Certifying the spin gap of a C₁₂H₁₀ hydrocarbon with two squares in the Pariser–Parr–Pople model

The molecule is C₁₂H₁₀, with the SMILES C=CC=C1C2=C(C=C2)C1=CC=C. Its 12 carbons, numbered in that order, have one π orbital each, and the 13 bonds are 1–2–…–8, 9–10–11–12, 4–9, 5–8 and 6–9. The Hamiltonian is H = −t Σ hᵢⱼ + U Σ nᵢ↑nᵢ↓ + Σ Vᵢⱼ(nᵢ − 1)(nⱼ − 1), where hᵢⱼ = Σσ (c†ᵢσ cⱼσ + h.c.) hops along a bond. Here t = 2.4 eV and U = 11.26 eV. The geometry is idealized as flat, with bonds of 1.4 Å, regular rings, radial bonds from the rings and 120° angles in the chains; 1–2–3–4, 2–3–4–9, 4–9–10–11 and 9–10–11–12 are trans. The last sum has each pair of atoms once. At r Å apart, Vᵢⱼ is Ohno's form U/√(1 + (Ur/14.4)²) rounded to 0.01 eV, which at the shortest distances gives 7.59 eV at 1.40 Å, 6.11 eV at 1.98 Å and 5.25 eV at 2.425 Å.

For 12 π electrons in this finite lattice model, E(S) is the lowest energy with total spin S. Which spin lies lowest, and by how much?

Bounds are rounded outwards (lower ones down, upper ones up). Gaps and ratios come from the rounded numbers.

The Hückel levels are ±6.148, ±3.883, ±3.748, ±2.400, ±1.483 and 0 (twice) eV, so 12 free electrons leave an open shell, with two in the two orbitals at 0 eV. That level is spanned by |1⟩ − |3⟩ + |5⟩ − |7⟩ and |6⟩ − |8⟩ − |10⟩ + |12⟩, which share no atom. Atoms 1, 3, 5, 7, 9 and 11 form one sublattice, against six in the other, so Ovchinnikov's rule suggests S = 0. The table has the first four of the seven possible spins.

S | multiplets | free electrons | E(S) ≤ (Lanczos vector)
0 | 226,512 | −35.32 | −25.254
1 | 382,239 | −35.32 | −25.030
2 | 196,625 | −32.36 | −22.899
3 | 44,044 | −27.56 | −19.306

The trial states suggest Δ = E(1) − E(0) ≈ 0.224 eV, but a positive lower bound on Δ needs a lower bound on E(1) above −25.254 eV. We minimize ⟨H⟩ over moments for which ⟨A†B⟩ is a positive semidefinite matrix, and verify the dual solution in interval arithmetic. The sector enters as ⟨A†Z⟩ = 0 for Z = Σnᵢ − 12 and the total Sᶻ − S and S⁺, which annihilate a multiplet's top state. Moments are averaged over particle–hole conjugation and the symmetry (1↔12, 2↔11, 3↔10, 4↔9, 5↔6, 7↔8). Rung 0 draws A and B from 1, cᵢσ, nᵢ, nᵢ↑nᵢ↓, cᵢ↑cᵢ↓ and the spins Sᵢ, and each later rung adds a family, all together with adjoints, spin-rotated images and i ↔ j.

rung | added | moments | seconds | E(0) ≥ | E(1) ≥ | Δ ≥ | Δ ≤
0 | – | 171 and 294 | 0.3 | −35.325 | −35.325 | −10.071 | 10.295
1 | nᵢ↓cᵢ↑ on the 12 atoms | 222 and 396 | 0.4 | −30.685 | −30.120 | −4.866 | 5.655
2 | c†ᵢσ cⱼσ′ and cᵢσ cⱼσ′ on the 13 bonds | 506 and 1045 | 2.8 | −27.861 | −27.092 | −1.838 | 2.831
3 | Sᶻᵢcⱼ↑ + S⁻ᵢcⱼ↓ on the 13 bonds | 701 and 1430 | 4.2 | −26.898 | −26.554 | −1.300 | 1.868
4 | nᵢcⱼ↑ on the 13 bonds | 1016 and 2062 | 14 | −26.443 | −26.046 | −0.792 | 1.413
5 | c†ⱼ↓cᵢ↑cᵢ↓ on the 13 bonds | 1451 and 2932 | 32 | −26.306 | −25.898 | −0.644 | 1.276

No rung proves Δ > 0: the last leaves 0.868 eV between the bounds on E(1), which is 3.9 times the expected gap. The differences of each rung's two lower bounds, 0.565, 0.769, 0.344, 0.397 and 0.408 eV from rung 1 on, are only estimates. At rung 4, a rotation-invariant mixture with only ⟨S²⟩ ≥ 2 has 1016 moments and gives E(1) ≥ −26.405 eV, a loss of 0.359 eV. Keeping Sᶻ = 1 but dropping the condition on S⁺ gives −26.047 eV, a loss of 0.001 eV.

Some uncertified moments at rung 5, beside the symmetry-averaged trial states', are:

moment | S = 0, optimum | S = 0, trial | S = 1, optimum | S = 1, trial
⟨Sᶻ₁⟩ | 0.000 | 0.000 | 0.163 | 0.167
⟨Sᶻ₂⟩ | 0.000 | 0.000 | −0.034 | −0.054
⟨Sᶻ₃⟩ | 0.000 | 0.000 | 0.147 | 0.176
⟨Sᶻ₄⟩ | 0.000 | 0.000 | −0.015 | −0.045
⟨Sᶻ₅⟩ | 0.000 | 0.000 | 0.122 | 0.133
⟨Sᶻ₇⟩ | 0.000 | 0.000 | 0.117 | 0.123
⟨h₁₂⟩ | 1.512 | 1.579 | 1.478 | 1.540
⟨h₂₃⟩ | 1.033 | 0.960 | 1.060 | 1.005
⟨h₃₄⟩ | 1.210 | 1.220 | 1.141 | 1.147
⟨h₄₅⟩ | 1.014 | 0.987 | 1.026 | 1.071
⟨h₄₉⟩ | 0.761 | 0.702 | 0.777 | 0.668
⟨h₅₆⟩ | 0.547 | 0.413 | 0.509 | 0.401
⟨h₅₈⟩ | 1.046 | 1.099 | 1.050 | 1.065
⟨h₇₈⟩ | 1.046 | 1.016 | 1.080 | 1.113
electrons per orbital at −2.400 | 1.896 | 1.885 | 1.890 | 1.887
electrons per orbital at −1.483 | 1.850 | 1.824 | 1.786 | 1.831
electrons per orbital at 0.000 | 1.000 | 1.000 | 1.000 | 1.000
electrons per orbital at 1.483 | 0.150 | 0.176 | 0.214 | 0.169

For the plain Hubbard model on the same graph, in units of t, the first rungs give these lower bounds on Δ.

model | E(0) ≤ | E(1) ≤ | difference | rung 1 | rung 2 | rung 3 | rung 4
Hubbard, U = 1t | −12.088 | −12.063 | 0.025 | −0.176 | −0.172 | −0.073 | −0.058
Hubbard, U = 2t | −9.948 | −9.868 | 0.080 | −0.491 | −0.456 | −0.174 | −0.149
Hubbard, U = 4t | −6.966 | −6.806 | 0.160 | −0.916 | −0.845 | −0.289 | −0.259